The fourth heavy-hole miniband of a GaAs/AlGaAs superlattice with eight layers in 18.2 nm

At zero in-plane momentum, a heavy hole's envelope u(z) has H = −(d/dz) p (d/dz) + V, with p = (38.1/m) meV nm² for a relative mass m. These model layers repeat without end:

layer | material | d (nm) | V (meV) | m
1 | Al0.3Ga0.7As | 1.5 | 150 | 0.38
2 | GaAs | 5 | 0 | 0.35
3 | Al0.1Ga0.9As | 1.5 | 50 | 0.36
4 | Al0.4Ga0.6As | 1.5 | 200 | 0.39
5 | GaAs | 3 | 0 | 0.35
6 | Al0.1Ga0.9As | 1.2 | 50 | 0.36
7 | Al0.3Ga0.7As | 0.5 | 150 | 0.38
8 | GaAs | 4 | 0 | 0.35

Enclose miniband 4 for all Bloch vectors, in meV.

All bounds are rounded outwards (lower ones down, upper ones up). Widths, gaps and percentages come from the printed bounds.

A free (Neumann) cut lets u jump, so it can only lower the levels. A hard (Dirichlet) one forces u = 0, and can only raise them. Neither leaves any dependence on the Bloch vector. Cutting all eight interfaces leaves boxes with levels V + p(jπ/d)², from j = 0 if free and j = 1 if hard. Here p ≈ 100.26, 108.86, 105.833, 97.69, 108.86, 105.833, 100.26, 108.86 and pπ²/d² ≈ 439.8, 42.98, 464.2, 428.5, 119.4, 725.4, 3958, 67.15. Rounded outwards, the free levels start 0, 0, 0, 42, 50 and the hard ones 43, 68, 120, 172, 269.

Cutting through the middles of layers 1, 4 and 7 leaves three wells.

between layers | lowest free levels ≥ | lowest hard levels ≤
1 and 4 | 18.0, 67.7, 135.2 | 21.8, 83.6, 175.7
4 and 7 | 31.2, 109.6 | 46.9, 180.8
7 and 1 | 18.8, 91.3 | 44.6, 178.0

Sorted, these put miniband 4 in [67.7, 83.6] and miniband 5 above 91.3, which proves a gap between them.

Each level is certified by a count. A layer's solution with end values u and w gives ⟨H − E⟩ = a(u² + w²) − 2buw, where q = √(|E − V|/p), a = pq cot qd and b = pq/sin qd (hyperbolic if E < V). Adding these forms gives an exact Schur complement, a cyclic matrix in which neighbouring interfaces couple by −b (the last by +b if u is antiperiodic). So the levels below E number Σ ⌊qd/π⌋, over layers with E > V, plus that matrix's negative pivots (Wittrick–Williams).

By Floquet theory the bottom of miniband 4 is the fourth antiperiodic level. At E = 73.8, with p and q unrounded in the later columns:

layer | E − V | q | qd | a | b
1 | −76.2 | 0.8718 | 1.308 | 101.20 | 51.01
2 | 73.8 | 0.8234 | 4.117 | 60.73 | −108.27
3 | 23.8 | 0.4742 | 0.711 | 58.23 | 76.88
4 | −126.2 | 1.1366 | 1.705 | 118.63 | 41.75
5 | 73.8 | 0.8234 | 2.470 | −112.80 | 144.07
6 | 23.8 | 0.4742 | 0.569 | 78.46 | 93.14
7 | −76.2 | 0.8718 | 0.436 | 213.07 | 194.31
8 | 73.8 | 0.8234 | 3.294 | 585.43 | −592.25

From the interface before layer 1, the diagonal is 686.63, 161.93, 118.96, 176.86, 5.83, −34.34, 291.53, 798.50 and the corner entry −592.25. These rounded entries have pivots 687, 158, 44.8, 45.0, −32.9, 597, 277, 5.8, of the same signs as the exact ones, so the count is 2 + 1 = 3 and the bottom is above 73.8.

The top of miniband 4 is the fourth periodic level. At E = 75.4:

layer | E − V | q | qd | a | b
1 | −74.6 | 0.8626 | 1.294 | 100.55 | 51.29
2 | 75.4 | 0.8323 | 4.161 | 55.68 | −106.34
3 | 25.4 | 0.4899 | 0.735 | 57.37 | 77.33
4 | −124.6 | 1.1294 | 1.694 | 118.04 | 41.97
5 | 75.4 | 0.8323 | 2.497 | −120.46 | 150.73
6 | 25.4 | 0.4899 | 0.588 | 77.79 | 93.49
7 | −74.6 | 0.8626 | 0.431 | 212.81 | 194.44
8 | 75.4 | 0.8323 | 3.329 | 477.68 | −486.20

From the interface before layer 1, the diagonal is 578.23, 156.23, 113.05, 175.41, −2.42, −42.67, 290.60, 690.49 and the corner entry 486.20. These rounded entries have pivots 578, 152, 38.5, 20.1, −90.2, 209, 249, −14.4, of the same signs as the exact ones, so the count is 2 + 2 = 4 and the top is below 75.4.

Bisecting on the same count gives the levels for each choice of cut:

cut at | bottom ≥ | top ≤ | excess over the last row's width | time
every interface | 42 | 172 | 8866% | –
every barrier | 67.7 | 83.6 | 997% | 0.7 s
middle of layer 1 only | 69.4 | 81.2 | 714% | 0.1 s on average
middle of layer 2 only | 42.5 | 85.5 | 2866% | –
middle of layer 3 only | 64.5 | 92.3 | 1817% | –
middle of layer 4 only | 72.65 | 76.42 | 160% | –
middle of layer 5 only | 49.6 | 94.6 | 3003% | –
middle of layer 6 only | 73.53 | 75.37 | 27% | –
middle of layer 7 only | 73.44 | 75.73 | 58% | –
middle of layer 8 only | 45.1 | 102.1 | 3831% | –
no cut | 73.88 | 75.33 | – | 86 ms

The free cut in layer 1 loses about 4.5 at the bottom. Adding γu² just after it and subtracting γu² just before it changes nothing in the uncut crystal, but makes the bound 72.42 at γ = 35, 73.88 at γ = 69 and 51.51 at γ = 140 meV nm. These γ are chosen from the uncut crystal's edge state, as about half, once and twice its p(du/dz)/u ≈ 69.4 there.

With no cut, the bottom is also at most 73.89 and the top at least 75.32, so the width lies in [1.43, 1.45]. Miniband 3 ends in [42.44, 42.45], so the gap below lies in [31.43, 31.45]. Miniband 5 starts in [106.64, 106.65], so the gap above lies in [31.31, 31.33].